Do the doublet and quartet cross? 5 electrons in 5 orbitals of NF⁺ at 2.00 Å, and a second shape

NF⁺, with its nuclei 2.00 Å apart along z. We keep 5 electrons in 5 atom-centred combinations of ROHF/cc-pVDZ orbitals of the doublet, and freeze the other 10. They are 1 = s(N), 2 = p(N→F), 3 = p(F→N), 4 = px(N), 5 = py(N).
H = Σ h_pq E_pq + ½ Σ (pq|rs) (E_pq E_rs − δ_qr E_ps), where E_pq = a†_p↑ a_q↑ + a†_p↓ a_q↓. It is defined by these rounded integrals, in millihartree, with h_pq = h_qp and (pq|rs) = (qp|rs) = (rs|pq). Any others are small, and are set to zero.
h11 = −3743, h22 = −3336, h33 = −2157, h44 = −3349, h55 = −3275, h12 = −135, h13 = −56, h23 = −79
(11|11) = 735, (11|22) = 685, (11|33) = 262, (11|44) = 721, (11|55) = 697, (22|22) = 750, (22|33) = 318, (22|44) = 680, (22|55) = 657, (33|33) = 920, (33|44) = 273, (33|55) = 272, (44|44) = 781, (44|55) = 677, (55|55) = 728
(12|12) = 128, (14|14) = 145, (15|15) = 140, (23|23) = 6, (24|24) = 42, (25|25) = 40, (45|45) = 38
(11|12) = −39, (11|13) = 5, (11|23) = −10, (22|12) = 45, (22|13) = 4, (33|12) = 51, (33|13) = −18, (33|23) = −15, (44|12) = 9, (44|23) = −8, (55|12) = 7, (55|23) = −7
(12|13) = −5, (12|23) = 8, (14|24) = 18, (15|25) = 16

H′ is for the same electrons at another shape. NF⁺, with its nuclei 2.40 Å apart along z. The orbitals are named as before.
H′ has the same form, plus the constant −318 for the change in the energy of the nuclei and frozen electrons:
h11 = −3702, h22 = −3227, h33 = −1888, h44 = −3288, h55 = −3226, h12 = −84, h13 = −23, h23 = −19
(11|11) = 721, (11|22) = 681, (11|33) = 223, (11|44) = 715, (11|55) = 695, (22|22) = 717, (22|33) = 253, (22|44) = 665, (22|55) = 647, (33|33) = 899, (33|44) = 226, (33|55) = 225, (44|44) = 772, (44|55) = 673, (55|55) = 729
(12|12) = 135, (14|14) = 146, (15|15) = 141, (23|23) = 3, (24|24) = 39, (25|25) = 37, (45|45) = 38
(11|12) = −27, (11|23) = −9, (22|12) = 27, (22|23) = −6, (33|12) = 38, (33|13) = −11, (33|23) = −16, (44|12) = 4, (44|23) = −9, (55|12) = 3, (55|23) = −8
(12|13) = −4, (12|23) = 5, (14|24) = 11, (15|25) = 9

Do the lowest doublet and quartet levels change places between the two shapes? Prove the answer. Only the symmetries named below are compared. The answer is for these Hamiltonians, not the real molecule. The exact low levels and their states were computed first, by diagonalization. No proof relies on them, but they were used to pose the problem, and help to choose the symmetry, where to start, which bounds to try or keep and when to stop. A ket such as |2udu0⟩ is the normalized, spin-adapted configuration with those occupations n1, n2, …, where u and d are single electrons that raise and lower the running spin by ½ (Condon–Shortley phases, creators in orbital order). Numbers are shown rounded, so 0.00 need not be exactly zero, and bounds are rounded outwards. Any number whose inputs aren't all shown comes from unrounded values, and a list of the lowest or largest may stop within a tie.

Setting up
Every term of H conserves the parity of n4 and of n5. ²E₁ ≤ ²E₂ ≤ … are the levels of H on the 18 doublet configurations of 5 electrons with n4 odd and n5 even.
Measure energies from ⟨2udu0|H|2udu0⟩ = −11274. The mean field of |2udu0⟩, F_pq = h_pq + Σ_r n_r [(pq|rr) − ½(pr|rq)], has F11 = −1476.5, F22 = −745, F33 = −585, F44 = −729.5, F55 = −454, F12 = −100.5, F13 = −60 and F23 = −109.5.
The lowest diagonal energies:
  |2udu0⟩ at 0
  ⟨2uud0|H|2uud0⟩ = −2(23|23) + (24|24) = −2·6 + 42 = 30
  |220u0⟩ at 351
⁴E₁ ≤ ⁴E₂ ≤ … are the levels of H on the 10 quartet configurations of 5 electrons with n4 odd and n5 odd.
The lowest diagonal energies:
  ⟨20uuu|H|20uuu⟩ = F55 − F22 + ½(22|22) − (22|55) − 1.5(23|23) + ½(25|25) − ½(45|45) = −454 + 745 + ½·750 − 657 − 1.5·6 + ½·40 − ½·38 = 1 (p(N→F) → py(N))
  |uuduu⟩ at 187, |2u0uu⟩ at 250
Every term of H′ conserves the parity of n4 and of n5. ²E′₁ ≤ ²E′₂ ≤ … are the levels of H′ on the 18 doublet configurations of 5 electrons with n4 odd and n5 even. In the working for a level of H′, every H and integral refers to H′. The mean field of |2udu0⟩ in H′ has F11 = −1502.5, F22 = −744.5, F33 = −515, F44 = −746.5, F55 = −469.5, F12 = −61, F13 = −31 and F23 = −53.
The lowest diagonal energies:
  |2udu0⟩ at −45.5
  ⟨2uud0|H′|2uud0⟩ = −45.5 − 2(23|23) + (24|24) = −45.5 − 2·3 + 39 = −12.5
  |220u0⟩ at 277, |200u2⟩ at 352, |u2du0⟩ at 453
⁴E′₁ ≤ ⁴E′₂ ≤ … are the levels of H′ on the 10 quartet configurations of 5 electrons with n4 odd and n5 odd.
The lowest diagonal energies:
  ⟨20uuu|H′|20uuu⟩ = −45.5 + F55 − F22 + ½(22|22) − (22|55) − 1.5(23|23) + ½(25|25) − ½(45|45) = −45.5 − 469.5 + 744.5 + ½·717 − 647 − 1.5·3 + ½·37 − ½·38 = −64 (p(N→F) → py(N))
  |uuduu⟩ at 154, |2u0uu⟩ at 163, |uuuud⟩ at 359, |uuudu⟩ at 379

Second-order estimates
A configuration with coupling r that lies Δ higher should lower a state by the gain √(Δ²/4 + r²) − Δ/2 ≈ r²/Δ. Summed gains steer the work but prove nothing:
  ²E₁ from |2udu0⟩: 0 − 51.7 for |220u0⟩ (r = −144.25, Δ = 351) − 38.6 for |202u0⟩ (r = −165.5, Δ = 671) − 62 for the rest = −152
  ⁴E₁ from |20uuu⟩: 1 − 50.5 for |uduuu⟩ (r = −175.4, Δ = 558.5) − 41 for |2u0uu⟩ (r = −109, Δ = 249) − 25.3 for the rest = −116
  ²E′₁ from |2udu0⟩: −45.5 − 21 for |2uud0⟩ (r = 34, Δ = 33) − 19 for |0udu2⟩ (r = 141, Δ = 1018) − 28.4 for the rest = −114
  ⁴E′₁ from |20uuu⟩: −64 − 18 for |uduuu⟩ (r = −107, Δ = 606) − 18 for |02uuu⟩ (r = 135, Δ = 1018) − 13 for the rest = −113

So try to prove ⁴E₁ − ²E₁ > 0, which takes a lower bound on ⁴E₁ and an upper bound on ²E₁.

A trial state for ²E₁
Let ψ be the normalized lowest state in a trial space of selected configurations, with the mean μ (an upper bound), the residual r = (H − μ)ψ and the variance σ² = |r|². Select |2udu0⟩. Then μ = 0.0 and σ² = 82300. Each addition cancels its share of σ², but brings new residuals.
Candidates to add:
  |220u0⟩ (p(F→N) → p(N→F)): r = −144, Δ = 351, gain 52, share 25%
  |2uud0⟩: r = 36, Δ = 30, gain 24, share 2%
  |202u0⟩ (p(N→F) → p(F→N)): r = −165.5, Δ = 671, gain 39, share 33%
  |u2du0⟩: r = 78, Δ = 476.5, gain 12, share 7%
  |ud2u0⟩: r = 81, Δ = 1272.5, gain 5.1, share 8%
  |0udu2⟩ (s(N)² → py(N)²): r = 140, Δ = 1000, gain 19, share 24%
This step's goal is to bring the upper bound on ²E₁ below −139.7. Steps of up to six configurations were tried, but the best of each size falls short of that, so settle for a smaller one. Add all but |u2du0⟩ and |ud2u0⟩, the best four of these for μ. Then μ = −107.15 and σ² = 12900. Choosing by share gives μ = −101.1, σ² = 10100.
Candidates to add:
  |u2du0⟩ (s(N) → p(N→F)): r = 0.90·78 − 0.28·72 − 0.24·16 − 0.19·11 + … = 46, Δ = 584, gain 3.6, share 16%
  |ud2u0⟩ (s(N) → p(F→N)): r = 0.9024·81 − 0.19·101.8 = 53.8, Δ = 1380, gain 2.1, share 22%
  |022u0⟩: r = 0.19·128 + 0.90·7.1 = 30.7, Δ = 1840, gain 0.51, share 7%
  |020u2⟩ (s(N)² p(F→N) → p(N→F) py(N)²): r = 0.28·140 + 0.114·143 = 56, Δ = 1470, gain 2.1, share 24%
  |0uud2⟩: r = −0.24·140 − 0.114·36 = −37.7, Δ = 1137, gain 1.2, share 11%
  |002u2⟩ (s(N)² p(N→F) → p(F→N) py(N)²): r = 0.19·140 + 0.114·164 = 45.3, Δ = 1766, gain 1.2, share 16%
This step's goal is to bring the upper bound on ²E₁ below −117.6. Steps of up to six configurations were tried, but the best of each size falls short of that, so settle for a smaller one. Add all but |022u0⟩ and |002u2⟩, the best four of these for μ. Then μ = −115.7 and σ² = 3850. Choosing by share gives μ = −115.6, σ² = 2950.
The largest |r| are 44 on |002u2⟩, 37 on |022u0⟩ and 20 on |u2ud0⟩. Add all above 30, which takes the trial space from nine to 11 configurations. Then μ = −117.55 and σ² = 540.

A lower bound on ⁴E₁
Gershgorin's theorem, with positive weights w, comes from a square (w_g c_f ± w_f c_g)² in the amplitudes of each two coupled configurations. Outside a chosen model space, it puts H above the diagonal matrix G_f = H_ff − R_f/w_f, with R_f = Σ |H_fg| w_g over the others outside. If the model space has m configurations, then by min-max level m + 1 is at least the lowest row G_f.
Take an empty model space. Equal weights give:
  |20uuu⟩: 1 − (175.36 to |uduuu⟩ + 128 to |02uuu⟩ + 109 to |2u0uu⟩ + 139.17 to 6 others) = −550.5
  |uuduu⟩: 187 − (139.6 to |u02uu⟩ + 127.4 to |u20uu⟩ + 109.4 to |uuudu⟩ + 316.4 to 6 others) = −506
The other eight rows are at least −152. So ⁴E₁ ≥ −551. No weights can lift every row above a configuration's second-order energy, the lowest root of t = H_ff − Σ H_fg²/(H_gg − t), since each neighbour g needs w_g ≥ |H_fg| w_f/(H_gg − t). The lowest root, for |20uuu⟩, is t = 1 − 175²/(559.5 − t) − 109²/(250 − t) − 128²/(977 − t) − … = −102. To reach a target t, start at w = 1 and keep raising each weight to the first whole number above R_f/(H_ff − t).
Try the target t = −117. Three rows fall short, needing 552/118 = 4.7 for |20uuu⟩, 693/304 = 2.3 for |uuduu⟩ and 711/676.5 = 1.1 for |uduuu⟩. The weights run away, as none can beat −164 (computed), the lowest level outside the model space if every coupling is made negative.

Now ⁴E₁ − ²E₁ ≥ −551 + 117.5 = −433.5. To second order ⁴E₁ ≈ −116 and ²E₁ ≈ −118.3, which are 435 and 1 from their bounds.

A lower bound on ⁴E₂
Bounds on ⁴E₂, ⁴E₃, ⁴E₄ and ⁴E₅ were sought with four model spaces from a greedy search, and the one below was picked for a wide gap, favouring fewer states to follow.
Take |20uuu⟩ as the model space. Equal weights give:
  |uuduu⟩: 187 − (140 to |u02uu⟩ + 127 to |u20uu⟩ + 109 to |uuudu⟩ + 303 to 5 others) = −492
  |2u0uu⟩: 250 − (113 to |u20uu⟩ + 57.6 to |uuduu⟩ + 44.5 to |uduuu⟩ + 5 to |02uuu⟩) = 30
  |uduuu⟩: 559.5 − (104.5 to |uuudu⟩ + 88 to |u02uu⟩ + 79 to |uuuud⟩ + 265 to 5 others) = 23
The other six rows are at least 149. So ⁴E₂ ≥ −492. The lowest root, for |uuduu⟩, is t = 187 − 109²/(410 − t) − 127²/(591 − t) − 140²/(899 − t) − … = 52. The true limit for weights is −1 (computed).
Take the target t = −10, which bisection finds to be the highest multiple of 10 that weights of up to 40 reach. One row falls short, needing 679/197 = 3.4 for |uuduu⟩. The weights settle at 23 for |uuduu⟩; 10 for |2u0uu⟩; 9 for |uuudu⟩; 8 for |uduuu⟩ and |u20uu⟩; 7 for |uuuud⟩; 5 for |u02uu⟩; 2 for |02uuu⟩ and |0u2uu⟩. For example:
  |uuduu⟩: 187 − (127·8 to |u20uu⟩ + 109·9 to |uuudu⟩ + 2495 to 6 others)/23 = −8
  |2u0uu⟩: 250 − (57.6·23 to |uuduu⟩ + 113·8 to |u20uu⟩ + 366 to 2 others)/10 = −9
So ⁴E₂ ≥ −10.

A trial state for ⁴E₁
Select |20uuu⟩. Then μ = 1.0 and σ² = 65000. If the first level is E and the second is at least β > μ, then ⟨(H − E)(H − β)⟩ ≥ 0 gives Temple's bound E ≥ μ − σ²/(β − μ), whose last term is the loss. With β = −10, which isn't above μ, there's no bound yet.
Candidates to add:
  |2u0uu⟩ (p(F→N) → p(N→F)): r = −109, Δ = 249, gain 41, share 18%
  |uduuu⟩ (s(N) → p(N→F)): r = −175, Δ = 558.5, gain 50, share 47%
  |u02uu⟩: r = 69, Δ = 898, gain 5.3, share 7%
  |02uuu⟩ (s(N)² → p(N→F)²): r = 128, Δ = 976, gain 17, share 25%
This step's goal is to lift the lower bound on ⁴E₁ above −108. Steps of up to four configurations were tried, but the best of each size falls short of that, so settle for a smaller one. Add |2u0uu⟩, |uduuu⟩ and |02uuu⟩, the best three of these for the lower bound. Then μ = −87.2 and σ² = 9300. With β = −10, ⁴E₁ ≥ −87.2 − 9300/77.2 = −208.

Now ⁴E₁ − ²E₁ ≥ −208 + 117.5 = −90.5. To second order ⁴E₁ ≈ −98 and ²E₁ ≈ −118.3, which are 110 and 1 from their bounds.

Improving the trial state for ⁴E₁
With g = β − μ, Temple's bound should rise by σ²/g − (σ² − r²)/(g + gain) − gain, so the gain itself helps while the variance that is left is above g(g + gain), and hurts after that.
Candidates to add:
  |u20uu⟩ (s(N) p(F→N) → p(N→F)²): r = 0.27·113 + 0.225·66 − 0.93·8 + 0.10·56 = 44, Δ = 678, gain 2.8, rise 26
  |uuduu⟩: r = 0.272·57.6 − 0.93·13.9 + 0.225·53.4 − 0.10·14 = 13.36, Δ = 274, gain 0.65, rise 2.65
  |u02uu⟩ (s(N) → p(F→N)): r = 0.93·69 + 0.225·87.7 + 0.10·8 = 84.7, Δ = 986, gain 7.2, rise 88
This step's goal is to lift the lower bound on ⁴E₁ above −115.7. Steps of one configuration were tried first, but the best falls short of that. Add |u20uu⟩ and |u02uu⟩, the best two of these for the lower bound. Then μ = −97.3 and σ² = 1280. So ⁴E₁ ≥ −97.3 − 1280/87.3 = −112.0.

Hence ⁴E₁ − ²E₁ ≥ −112 + 117.5 = 5.5, which is above 0. At the first shape the doublet is lower.

So try to prove ⁴E′₁ − ²E′₁ > 0, which takes a lower bound on ⁴E′₁ and an upper bound on ²E′₁.

A trial state for ²E′₁
Select |2udu0⟩. Then μ = −45.5 and σ² = 36800.
Candidates to add:
  |220u0⟩ (p(F→N) → p(N→F)): r = −68, Δ = 322.5, gain 14, share 13%
  |2uud0⟩: r = 34, Δ = 33, gain 21, share 3%
  |202u0⟩ (p(N→F) → p(F→N)): r = −82, Δ = 781.5, gain 8.5, share 18%
  |u2du0⟩: r = 47.5, Δ = 498.5, gain 4.5, share 6%
  |ud2u0⟩: r = 44, Δ = 1412, gain 1.4, share 5%
  |0udu2⟩ (s(N)² → py(N)²): r = 141, Δ = 1018, gain 19, share 54%
This step's goal is to bring the upper bound on ²E′₁ below −113.8. Steps of up to six configurations were tried, but the best of each size falls short of that, so settle for a smaller one. Add all but |u2du0⟩ and |ud2u0⟩, the best four of these for μ. Then μ = −97.7 and σ² = 7500. Choosing by share gives μ = −88.0, σ² = 4490.

To second order, ²E′₁ ≈ −105. So try instead to prove ⁴E′₁ − ²E′₁ < 0, which takes an upper bound on ⁴E′₁ and a lower bound on ²E′₁.

A trial state for ⁴E′₁
Select |20uuu⟩. Then μ = −64.0 and σ² = 33900.
Candidates to add:
  |2u0uu⟩: r = −50, Δ = 227, gain 11, share 7%
  |uduuu⟩ (s(N) → p(N→F)): r = −107, Δ = 606, gain 18, share 34%
  |u02uu⟩: r = 34, Δ = 1033, gain 1.1, share 3%
  |02uuu⟩ (s(N)² → p(N→F)²): r = 135, Δ = 1018, gain 18, share 54%
This step's goal is to bring the upper bound on ⁴E′₁ below −110.2. Steps of up to four configurations were tried, but the best of each size falls short of that, so settle for a smaller one. Add |2u0uu⟩, |uduuu⟩ and |02uuu⟩, the best three of these for μ. Then μ = −105.9 and σ² = 1900.
The largest |r| are 40 on |u02uu⟩, 16 on |u20uu⟩ and 4.5 on |uuduu⟩. Add all above 30, which takes the trial space from four to five configurations. Then μ = −107.4 and σ² = 308.

A lower bound on ²E′₁
Take an empty model space. Equal weights give:
  |2udu0⟩: −45.5 − (141 to |0udu2⟩ + 82 to |202u0⟩ + 68 to |220u0⟩ + 149.5 to 6 others) = −486
  |2uud0⟩: −12.5 − (141 to |0uud2⟩ + 58.5 to |u2ud0⟩ + 34 to |uu2d0⟩ + 52 to 3 others) = −298
The other 16 rows are at least −35. So ²E′₁ ≥ −486. The lowest root, for |2udu0⟩, is t = −45.5 − 141²/(972.5 − t) − 34²/(−12.5 − t) − 68²/(277 − t) − … = −103.
Try the target t = −107. Two rows fall short, needing 440/61.5 = 7.2 for |2udu0⟩ and 286/94.5 = 3.0 for |2uud0⟩. The weights run away, as none can beat −114 (computed).

Now ⁴E′₁ − ²E′₁ ≤ −107.4 + 486 = 378.6. To second order ⁴E′₁ ≈ −108 and ²E′₁ ≈ −105, which are 1 and 381 from their bounds.

A lower bound on ²E′₃
Bounds on ²E′₂, ²E′₃, ²E′₄ and ²E′₅ were sought with four model spaces from a greedy search, and the one below was picked for a wide gap, favouring fewer states to follow.
Take |2udu0⟩ and |2uud0⟩ as the model space. Equal weights give:
  |220u0⟩: 277 − (141 to |020u2⟩ + 39.6 to |u2du0⟩ + 37 to |200u2⟩ + 15.7 to 2 others) = 44
  |200u2⟩: 352 − (163 to |ud0u2⟩ + 135 to |020u2⟩ + 37 to |220u0⟩ + 52 to 3 others) = −35
The other 14 rows are at least 84. So ²E′₃ ≥ −35. The lowest root, for |220u0⟩, is t = 277 − 141²/(1321 − t) − 37²/(352 − t) − 40²/(453 − t) − … = 239. The true limit for weights is 199 (computed).
Take the target t = 180, which bisection finds to be the highest multiple of 20 that weights of up to 40 reach. Four rows fall short, the worst needing 233/97 = 2.4 for |220u0⟩, 387/172 = 2.25 for |200u2⟩ and 368/273 = 1.3 for |u0du2⟩. The weights settle at 10 for |220u0⟩; 9 for |200u2⟩; 4 for |u2du0⟩ and |u0du2⟩; 3 for |ud0u2⟩ and |020u2⟩; 2 for |u2ud0⟩ and |u0ud2⟩; 1 elsewhere. For example:
  |220u0⟩: 277 − (141·3 to |020u2⟩ + 37·9 to |200u2⟩ + 200 to 3 others)/10 = 181
  |200u2⟩: 352 − (163·3 to |ud0u2⟩ + 135·3 to |020u2⟩ + 519 to 4 others)/9 = 195
So ²E′₃ ≥ 180.

Trial states for ²E′₁
The eigenvalues θ₁ ≤ θ₂ ≤ … of H in a trial space of selected configurations (Ritz values) bound the levels from above. Their unit vectors φ_k, with the largest coefficient positive, have residuals r_k = (H − θ_k)φ_k outside that space. Select |2udu0⟩, |2uud0⟩, |220u0⟩, |202u0⟩ and |0udu2⟩, and follow two states. Their matrix's lower triangle:
  |2udu0⟩: −45.5
  |2uud0⟩: 33.8, −12.5
  |220u0⟩: −67.9, 0, 277
  |202u0⟩: −82, 0, 3, 736
  |0udu2⟩: 141, 0, 0, 0, 972.5
Then θ = (−97.7, 0.0) and |r|² = (7500, 22400). Here φ₁ = 0.91|2udu0⟩ − 0.36|2uud0⟩ + 0.16|220u0⟩ − 0.12|0udu2⟩ + …; φ₂ = 0.93|2uud0⟩ + 0.34|2udu0⟩ + 0.08|220u0⟩ − 0.05|0udu2⟩ + …. Lehmann's bound is Temple's for m states at once. If level m + 1 is at least β > θ_m, then levels 1 to m are at least the eigenvalues, in order, of the matrix L_kl = θ_k δ_kl − r_k·r_l/√((β − θ_k)(β − θ_l)). With β = 180, L11 = −97.7 − 7500/278 = −125, L22 = 0.0 − 22400/180 = −124 and L12 = 6140/√(278·180) = 27. Its eigenvalues give ²E′₁ ≥ −152 and ²E′₂ ≥ −98.

Now ⁴E′₁ − ²E′₁ ≤ −107.4 + 152 = 44.6. To second order ⁴E′₁ ≈ −108 and ²E′₁ ≈ −105, which are 1 and 47 from their bounds.

Improving the trial states for ²E′₁
The largest |r| are 130 on |0uud2⟩, 58 on |u2ud0⟩ and 35 on |ud2u0⟩. Totals above each cut:
  above 50: two configurations, gain 2.9, 22, share 42%, 90%
  above 30: six configurations, gain 6.6, 24, share 89%, 99%
  above 10: eight configurations, gain 7.0, 24, share 99.3%, 99.6%
  above 2: 11 configurations, gain 7.2, 24, share 99.99994%, 99.9999%
Here the gains are second-order estimates, and the shares are parts of |r|², for each state in turn. This step's goal is to lift the lower bound on ²E′₁ above −105.1. Cuts on |r| at 3, 2 and 1 were tried but passed over, for making a trial state all but exact. Of the others that were tried (100, 50, 30, 20, 10 and 5), none meets the goal, so take the one that adds most. Add all above 5, which takes the trial space from five to 15 configurations. Then θ = (−105.515, −23.301) and |r|² = (24.1, 20.9). With β = 180, L11 = −105.5148 − 24.1/286 = −105.599, L22 = −23.3008 − 20.86/203.3 = −23.4034 and L12 = −3.53/√(286·203.3) = −0.015. Its eigenvalues give ²E′₁ ≥ −105.600 and ²E′₂ ≥ −23.404.

Hence ⁴E′₁ − ²E′₁ ≤ −107.4 + 105.6 = −1.8, which is below 0. At the second shape the quartet is lower. So they change places.